A Delsarte–Yudin test of an eigenspace embedding of the triangular graph T(12) as a ground state of 1/r⁴ on S⁵³

N = 66 classical particles lie on the unit sphere in ℝ⁵⁴, and r is the chord between two. The energy E sums 1/r⁴ over all 2145 pairs, and E₀ is its minimum. The candidate is the vertices of the triangular graph T(12), which is distance-regular with intersection array {20, 9; 1, 4}, projected on the eigenspace −2 of its adjacency matrix and normalized.

Bounds are rounded outwards (lower ones down, upper ones up). Unlike other decimals, differences from a bound (also as percentages) use its printed value.

A vertex has 20, 45 others at graph distances 1, 2. The eigenvalue equation for the inner products t_i at distance i reads 20t₁ = −2, 1 + 10t₁ + 9t₂ = −2t₁, so they are −1/10, 1/45. Their squares sum to 11/9 over all vertices, which confirms the dimension 66/(11/9) = 54.

With t = x·y = 1 − r²/2, a pair has f(t) = 1/(2 − 2t)². The zonal polynomials of S⁵³ are P₁ = t, P₂ = (54t² − 1)/53, P₃ = (56t³ − 3t)/53, … Decimals are calculated from unrounded values, and then rounded.
t | partners n | f | P₂ | P₃
−1/10 | 20 | 25/121 | −23/2650 | 61/13250
1/45 | 45 | 2025/7744 | −73/3975 | −6019/4829625
So E/N = ½ Σ n f = 123125/15488. The candidate's structure factors S_k = 1 + Σ n P_k are S₁ = 0, S₂ = 0, S₃ = 111188/107325, so it's a 2-design. Any configuration's S_k are sums of squares, and for h = Σ c_k P_k,
2E/N = 66c₀ − h(1) + Σ n (f − h) + Σ_(k≥1) c_k S_k.
A bound needs h ≤ f and c₁, c₂, … ≥ 0.

Interpolating f at its own −1/10, −1/10, 1/45, 1/45 gives Newton coefficients 25/121, 500/1331, 140625/234256, 0.834969, and h = 0.26386 + 0.545088 P₁ + 0.734878 P₂ + 0.790239 P₃. It proves E₀/N ≥ 7.5403, and misses the candidate by (c₃S₃)/2 ≈ 0.409.

In an ideal 2-design, the 65 partners would have Σt = −1, Σt² = 2/9. Radau quadrature puts them at −1 and the root of 576t + 7, that is at −1, −0.0122, with weights 0.21, 64.79. Let h touch f nearby. The divided differences of f at −1, −1/50, −1/50 are
order 0: 1/16, 625/2601, 625/2601
order 1: 3775/20808, 62500/132651
order 2: 156875/530604
Newton's products expand as
t + 1 = 1 + P₁
(t + 1)(t + 1/50) = 26/675 + (51/50) P₁ + (53/54) P₂
So h = 0.255309 + (1675/3468) P₁ + 0.290179 P₂. The slack f − h = (625/530604)(t + 1)(t + 1/50)²(353 − 251t)/(1 − t)² is nonnegative on [−1, 1). Hence E₀/N ≥ (66c₀ − h(1))/2 ≈ (66 × 0.255309 − 14267/13872)/2, and
7.9109 ≤ E₀/N ≤ 7.9498.

These bounds differ by 0.0389, which is 5.8% of the 0.673 saved over random positions. Of the slack, 54.7% comes from t = −1/10 and 45.3% from t = 1/45. The candidate is not a ground state: numerical descent reaches a verified E/N ≤ 7.9346, which is below the candidate's E/N by 0.0151, or 39% of the gap. So 7.9109 ≤ E₀/N ≤ 7.9346.

Lower degrees give 7.880 (degree 1, contacts at −0.015).